The ground-state spin of spins 1 on a butterfly with four outer sites

All 8 sites have spin s = 1. H = Σ J Sᵢ·Sⱼ over 13 bonds:
J = 3 on 1–3, 1–4, 2–3, 2–4
J = 2 on 1–2, 1–5, 1–6, 2–7, 2–8, 3–5, 3–7, 4–6, 4–8
Without diagonalizing, which total spin from 0 to 8 has the least energy E(S)? M is the total Sᶻ.

Bounds are rounded outwards (lower ones down, upper ones up). Differences and the percentage come from the printed bounds.

Lieb–Mattis fails on the loop 1–2–3–1, with its 3 antiferromagnetic bonds. A best collinear state turns 3, 4 down and frustrates 1–2, 1–5, 1–6, 2–7, 2–8, for an energy −30 + 2×10 = −10 and |M| = 4. Others tie with it at |M| = 0 and 2.

S(A) sums the spins on the sites A, and a ⊗ b → c gives the sizes of two spins and of their sum. In a coupled state Sᵢ acts as gᵢS(A) (projection theorem), with g = 1 at first. Joining A to B adds the energy K times the product S(A)·S(B), where K = Σ J gᵢgⱼ over the bonds between them:
  Align S(1,7,8) to 3: g = 1/3.
  Align S(2,5,6) to 3: g = 1/3.
  Align S(3,4) to 2: g = 1/2.
  S(2,5,6) with S(3,4), 3 ⊗ 2 → 3: product (12 − 12 − 6)/2 = −3, K = 2×3×(1/3)×(1/2) + 2×2×(1/3)×(1/2) = 5/3, energy −5; g scales by (12 − 3)/12 = 3/4 and 1/4.
  S(1,7,8) with S(2…6), 3 ⊗ 3 → 0: product (0 − 12 − 12)/2 = −12, K = 5×2×(1/4)×(1/3) + 2×3×(1/8)×(1/3) + 2×2×(1/8)×(1/3) = 1.25, energy −15.
So min E ≤ −5 − 15 = −20, with S = 0. A matrix-product state certifies E(0) ≤ −21.401. Any sector with a lower bound above that is out.

Split H − 10M into solvable pieces, whose minima add up to a lower bound. M′ is a piece's own M:
  (1/7) S₁·S(3,4,5,6) − (4/7)M′ is least at 1 ⊗ 4 → 3: (1/7)×(−5) − (4/7)×3 = −17/7; likewise S₂·S(3,4,7,8)
  (1/7) S₃·S(5,7) − (3/7)M′ is least at 1 ⊗ 2 → 2: (1/7)×(−1) − (3/7)×2 = −1; likewise S₄·S(6,8)
  (1/2) S(1,2,3)² − M′ is least at spin 0: (1/2)×0 − 1×0 = 0; likewise S(1,2,4)²
  (13/14) S(1,3,5)² − (26/7)M′ is least at spin 1: (13/14)×2 − (26/7)×1 = −13/7; likewise S(1,4,6)², S(2,3,7)² and S(2,4,8)²
Bonds in several pieces get their full J: 2×1 = 2 on 1–2; 13/7 + 1 + 1/7 = 3 on 1–3; 13/7 + 1/7 = 2 on 1–5, 3–5 (and bonds equivalent by symmetry). The pieces' fields total 2×26/7 + 2×1 + 4/7 = 10 on 1, 2; 2×26/7 + 1 + 2×4/7 + 3/7 = 10 on 3, 4; 26/7 + 4/7 + 3/7 = 33/7 on 5, 6, 7, 8. The field missing on single spins costs at most 4×(37/7)×1 = 148/7. Subtract the squares' s(s+1) terms, 198/7. The sum is −2×17/7 − 2×1 − 4×13/7 − 148/7 − 198/7 = −446/7, so at M = S, E(S) ≥ −446/7 + 10S. That reaches −21.401 at S ≈ 4.23, and excludes S ≥ 5.

A moment bound minimizes ⟨H⟩ requiring only ⟨O†O⟩ ≥ 0 for spin polynomials O of a given degree (at degree 3, scalars and vectors on connected sites), and that S² acts as S(S+1) in the moments used. Optimality adds two facts about a sector's lowest state: ⟨[H, Sᵢ·Sⱼ×Sₖ]⟩ = 0, and ⟨[O, [H, O]]⟩ ≥ 0 for O = Σ c Sᵢ·Sⱼ. Certified bounds on E(S) (costs are for S = 0), with a dash where one wasn't run:
S | multiplets | degree 1 (10 moments, <0.1 s) ≥ | degree 2 (128, <0.1 s) ≥ | + optimality (128, <0.1 s) ≥ | + degree 3 (589, 0.9 s) ≥ | trial ≤
0 | 91 | −29.429 | −22.443 | −22.198 | −21.572 | −21.401
1 | 232 | −30.001 | −22.527 | −22.345 | −21.690 | −21.338
2 | 280 | −29.594 | −22.046 | −21.861 | −21.169 | −20.903
3 | 238 | −28.184 | −20.403 | – | – | –
4 | 154 | −25.419 | −16.864 | – | – | –
The spins not listed are already excluded.

Degree 1 removes none; degree 2 removes S = 3 and 4; optimality removes none; degree 3 removes S = 2. E(0) is enclosed to 0.171 (0.80% of 21.401). The bounds don't decide between S = 0 and 1. The trial energy for S = 1 is 0.063 above that for 0, and E(1) is enclosed to 0.352.

Uncertified, symmetrized ⟨Sᵢ·Sⱼ⟩ at S = 0 in the last relaxation (trial state in brackets), for one bond of each symmetry class: −0.53 (−0.60) on 1–2, −0.60 (−0.57) on 1–3, −0.90 (−0.94) on 1–5, −0.76 (−0.72) on 3–5.